Testing the largest local energy for a sech-type well in four-dimensional hyperbolic space

(a) A particle in four-dimensional hyperbolic space of curvature −1 has H = −∇² + V with V = −10 sech²r − 4 sech⁴r (ħ²/2m = 1), where r is the distance from a fixed point. E₀ is its lowest energy. The ground state has no node, so work among radial states. Here ∇²ψ = ψ″ + 3ψ′ coth r, with weight sinh³r. Put y = sech²r ∈ (0, 1], so that y′ = −2y tanh r, tanh²r = 1 − y and V = −10y − 4y². Let φ > 0 have −φ′/φ = W, where W = (−1/2 − 3y) tanh r. Prove or refute the claim E₀ ≤ sup Hφ/φ.
(b) As in (a), with V = −10 sech²r − 20 sech⁴r (which becomes −10y − 20y²) and W = (−2 − 3y/2) tanh r.
(c) As in (a), with V = −10 sech²r − 60 sech⁴r (which becomes −10y − 60y²) and W = (4 + 4y) tanh r.

Bounds are rounded outwards (lower ones down, upper ones up). Gaps and percentages come from the rounded numbers as printed.

(a) The local energy is U = Hφ/φ = V + div W − W², where div W = W′ + 3W coth r. Here
  div W = −3/2 − 7y/2 − 9y² and W² = 1/4 + 11y/4 + 6y² − 9y³
  U = −7/4 − 65y/4 − 19y² + 9y³
  −7/4 − U = 65y/4 + 19y² − 9y³ = y²(19 − 9y) + 65y/4 ≥ 0
so sup U ≤ −7/4 = −1.75. That would bound E₀ if φ were a trial state, but it is not normalizable.

The other half of Barta's inequality, E₀ ≥ inf U, holds for any other W too, and needs no decay. With W = a tanh r, U = 3a − a² + (a² + a − 10)y − 4y², and inf U is largest near a = 3.27. For W = (10/3) tanh r,
  div W = 10 + 10y/3 and W² = 100/9 − 100y/9
  U = −10/9 + 40y/9 − 4y²
  U + 10/9 = 40y/9 − 4y² = y(40/9 − 4y) ≥ 0
so E₀ ≥ −10/9 > −1.112. That exceeds −7/4, so the claim is false.

Upper bound. The state ψ = (sech r)^a has ⟨yⁿ⁺¹⟩/⟨yⁿ⟩ = (2a + 2n − 3)/(2a + 2n + 1), and kinetic energy 4a²/(2a + 1). So ⟨H⟩ = 4a²/(2a + 1) − 10(2a − 3)/(2a + 1) − 4(2a − 1)(2a − 3)/((2a + 1)(2a + 3)), which has a minimum near a = 3.20, and a = 3 gives E₀ ≤ 36/7 − 30/7 − 20/21 = −2/21 < −0.095.

So −1.112 ≤ E₀ ≤ −0.095, a gap of 43% of the binding energy (2.37 below the continuum at 9/4). Numerically (uncertified) E₀ ≈ −0.1194. On the same scale the lower bound misses it by 42%, and the upper by 1.0%.

(b) Here
  div W = −6 − 7y/2 − 9y²/2 and W² = 4 + 2y − 15y²/4 − 9y³/4
  U = −10 − 31y/2 − 83y²/4 + 9y³/4
  −10 − U = 31y/2 + 83y²/4 − 9y³/4 = y²(83/4 − 9y/4) + 31y/2 ≥ 0
so sup U ≤ −10. That would bound E₀ if φ were a trial state, but it is not normalizable.

With W = ay tanh r, U = (a − 10)y + (−a² + 3a − 20)y² + a²y³, and inf U is largest near a = 7.02. For W = 7y tanh r,
  div W = 7y + 21y² and W² = 49y² − 49y³
  U = −3y − 48y² + 49y³
  U + 9 = 9 − 3y − 48y² + 49y³ = (y − 2/3)²(163/12 + 49y) + (15/4)(y − 8/9)² ≥ 0
so E₀ ≥ −9. That exceeds −10, so the claim is false.

Upper bound. The state ψ = (sech r)^a has ⟨yⁿ⁺¹⟩/⟨yⁿ⟩ = (2a + 2n − 3)/(2a + 2n + 1), and kinetic energy 4a²/(2a + 1). So ⟨H⟩ = 4a²/(2a + 1) − 10(2a − 3)/(2a + 1) − 20(2a − 1)(2a − 3)/((2a + 1)(2a + 3)), which has a minimum near a = 5.33, and a = 5 gives E₀ ≤ 100/11 − 70/11 − 1260/143 = −870/143 < −6.08.

So −9.00 ≤ E₀ ≤ −6.08, a gap of 35% of the binding energy (8.39 below the continuum at 9/4). Numerically (uncertified) E₀ ≈ −6.141. On the same scale the lower bound misses it by 34%, and the upper by 0.73%.

(c) Here
  div W = 12 + 8y + 12y² and W² = 16 + 16y − 16y² − 16y³
  U = −4 − 18y − 32y² + 16y³
  −4 − U = 18y + 32y² − 16y³ = y²(32 − 16y) + 18y ≥ 0
so sup U ≤ −4. As W → 4 as r → ∞, φ is normalizable and its energy is an average of U, and the claim is true.

With W = (a + by) tanh r, U = 3a − a² + (a² − 2ab + a + b − 10)y + (2ab − b² + 3b − 60)y² + b²y³, and inf U is largest near a = 7.12 and b = 3.12. For W = (71/10 + 19y/6) tanh r,
  div W = 213/10 + 154y/15 + 19y²/2 and W² = 5041/100 − 1633y/300 − 6289y²/180 − 361y³/36
  U = −2911/100 + 571y/100 − 2801y²/180 + 361y³/36
  U + 1469/50 = (y − 4/5)²(289/720 + 361y/36) + (59/720)(y − 2/5)² ≥ 0
so E₀ ≥ −1469/50 = −29.38.

Upper bound. The state ψ = (sech r)^a has ⟨yⁿ⁺¹⟩/⟨yⁿ⟩ = (2a + 2n − 3)/(2a + 2n + 1), and kinetic energy 4a²/(2a + 1). So ⟨H⟩ = 4a²/(2a + 1) − 10(2a − 3)/(2a + 1) − 60(2a − 1)(2a − 3)/((2a + 1)(2a + 3)), which has a minimum near a = 9.44, and a = 9 gives E₀ ≤ 324/19 − 150/19 − 5100/133 = −3882/133 < −29.187.

So −29.380 ≤ E₀ ≤ −29.187, a gap of 0.61% of the binding energy (31.5 below the continuum at 9/4). Numerically (uncertified) E₀ ≈ −29.2514. On the same scale the lower bound misses it by 0.41%, and the upper bounds −4.000 and −29.187 by 80% and 0.20%.